Error bounds on the number of promoted electrons in GeP

GeP has a bond of 2.16 Å, with z pointing from Ge to P. Ĥ is the Coulomb Hamiltonian of 9 electrons (38 more are frozen) in 8 orbitals: 10σ² 11σ² 12σ² 5π³ of Hartree–Fock (ROHF) in cc-pVTZ, and the 3 virtual combinations closest to the STO-3G space. Its rounded integrals define a finite-basis problem, not the continuum one. Energies are in mEh, with totals counted from E(ROHF) = −2416.112 Eh. The spin-averaged Fock levels are 10σ −784 (64% on P), 11σ −539 (59% on Ge), 12σ −337 (54% on Ge), 5π −312/−182, 6π 110/117 and 13σ 373 (53% on Ge). Percentages are uncertified weights of orbitals on atoms and, below, of vectors in excitations i → a of the ROHF determinant (only the largest are listed).

ψ is the lowest of 588 ²B₁ states (in C₂v), and A is the number of promoted electrons, the total occupation of the orbitals that ROHF leaves empty. Operators are projected on these states. Enclose ⟨A⟩ in ψ from the means E, a and standard deviations σ, Δ of Ĥ, A in trial states φ: Ritz vectors in the Hartree–Fock determinant's Krylov spaces. A sharp floor under the second level may be used. Bounds are rounded outwards. Widths are taken from the printed bounds; other table entries, intermediate steps and diagnostics use unrounded values.

As an exception, ratios quoted in the text come from the printed numbers. Bounds on sin θ are rounded up, and the worst-case cos θ down.

The one-electron matrix of A has the rounded eigenvalues 0 (×5), 1 (×3). Filling the unrounded ones from either end with 5 up spins and 4 down spins gives A₋ = 0 ≤ A ≤ A₊ = 6. The determinant is an eigenstate of A, with Δ = 0, and its σ² = 238² is 27% 12σ 5π → 6π 13σ, 21% 5π² → 6π² and 11% 11σ² → 6π². The second ²B₁ level (93% 5π → 6π), rounded down, is β = 89. A verified Cholesky factorization of Ĥ − β plus a rank-one term proves that only ψ lies below it (this step needs the whole matrix, and is not timed below).

Write ψ = φ cos θ + χ sin θ, with χ ⊥ φ. Any admixture of levels above β adds to the spread of φ's energy, so (Temple, Eckart) tan θ ≤ σ/(β − E), which for Krylov 2 is 101.2/(89 + 51.9): at worst, sin θ = 0.584 and cos θ = 0.8117. If B ⪰ 0 has mean b in φ, Cauchy–Schwarz gives ⟨B⟩ ≥ ⟨ψ|B|φ⟩²/b ≥ (b cos θ − Δ sin θ)²/b for a positive bracket (Weinhold). Here a = 0.088 and Δ = 0.4074. For B = A the bracket is 0.088×0.8117 − 0.4074×0.584 = −0.166, which adds nothing to A₋. For B = 6 − A the bracket is 5.912×0.8117 − 0.4074×0.584 = 4.561, so ⟨A⟩ ≤ 6 − 4.561²/5.912 ≈ 2.5.

The same steps for each trial state, with the milliseconds taken to find it, give:
φ | dimension | ms | E | σ | a | Δ | sin θ ≤ | lower | upper
ROHF | 1 | <0.1 | 0.0 | 238 | 0.000 | 0 | 0.937 | A₋ | 5.27
Krylov 2 | 2 | 0.7 | −51.9 | 101 | 0.088 | 0.407 | 0.584 | A₋ | 2.48
Krylov 4 | 4 | 1 | −60.6 | 33.0 | 0.137 | 0.518 | 0.216 | A₋ | 0.63
Krylov 6 | 6 | 2 | −61.8 | 15.4 | 0.148 | 0.530 | 0.102 | 0.05 | 0.32
Krylov 8 | 8 | 3 | −62.0 | 6.61 | 0.151 | 0.533 | 0.0438 | 0.10 | 0.21
Krylov 12 | 12 | 4 | −62.0 | 1.23 | 0.151 | 0.532 | 0.00817 | 0.142 | 0.160
Krylov 16 | 16 | 5 | −62.0 | 0.240 | 0.1510 | 0.532 | 0.00160 | 0.1493 | 0.1527
Krylov 24 | 24 | 6 | −62.0 | 0.00856 | 0.15100 | 0.532 | 5.67×10⁻⁵ | 0.15093 | 0.15107

The width at Krylov 24 is 0.093% of 0.151, the distance from ROHF's 0 to the uncertified true 0.151.

Diagonalization (uncertified) gives E₀ = −62.03 and ⟨A⟩ = 0.151000, and locates the slack. For some of the trial states, the table compares the bound on sin θ that an exact E₀ would allow with the true value, and then shows what the error χ is made of and how much it changes ⟨A⟩:
φ | E − E₀ | Eckart's √((E − E₀)/(β − E₀)) | true sin θ | χ | cosine of χ and (A − a)φ | linear term, sin 2θ ⟨χ, Aφ⟩ | ⟨A⟩ − a
Krylov 2 | 10 | 0.26 | 0.14 | 46% doubles | 0.28 | 0.030 | 0.063
Krylov 4 | 1.4 | 0.097 | 0.065 | 69% singles | 0.13 | 0.0088 | 0.014
Krylov 6 | 0.28 | 0.044 | 0.031 | 85% singles | 0.066 | 0.0022 | 0.0032
Krylov 8 | 0.063 | 0.021 | 0.015 | 79% singles | 0.0082 | 0.00013 | 0.00037
Krylov 12 | 0.0027 | 0.0043 | 0.0034 | 87% singles | 0.022 | 7.8×10⁻⁵ | 9.0×10⁻⁵

At Krylov 4, the bound on sin θ is 3.3 times the truth: it allows for an error only 151 above E₀, while the root-mean-square excitation is 505. For Krylov 4, (A − a)φ is 78% doubles and χ mainly singles, and taking the two as parallel overstates the linear term 7.7-fold.

With Krylov 24's sin θ ≤ 5.67×10⁻⁵, other observables are bounded too:
observable | range | ROHF | a | Δ | lower | upper
electron repulsion, Σ1/r_ij over pairs of the 9 active electrons (in Eh) | [9.6, 13.13] | 10.6198 | 10.519192 | 0.435 | 10.519142 | 10.519241
dipole moment μ_z, Σqz over all charges q, about the centre of nuclear charge (in D) | [−32.7, 43.4] | −1.7193 | −1.1384 | 7.56 | −1.1393 | −1.1375

Varying Ge–P, with new orbitals, Krylov 24 gives:
Ge–P | β − E | σ | sin θ ≤ | range | a | Δ | lower | upper
2.16 Å | 151 | 0.00856 | 5.67×10⁻⁵ | [0, 6] | 0.15100 | 0.532 | 0.15093 | 0.15107
2.50 Å | 106 | 0.0441 | 0.000415 | [0, 6] | 0.2385 | 0.654 | 0.2379 | 0.2390
2.90 Å | 75 | 0.168 | 0.00223 | [0, 6] | 0.4343 | 0.808 | 0.4306 | 0.4379
3.50 Å | 46 | 1.21 | 0.0262 | [0, 6] | 1.440 | 0.773 | 1.399 | 1.484

So ⟨A⟩ rises at each step from 2.16 Å to 3.50 Å.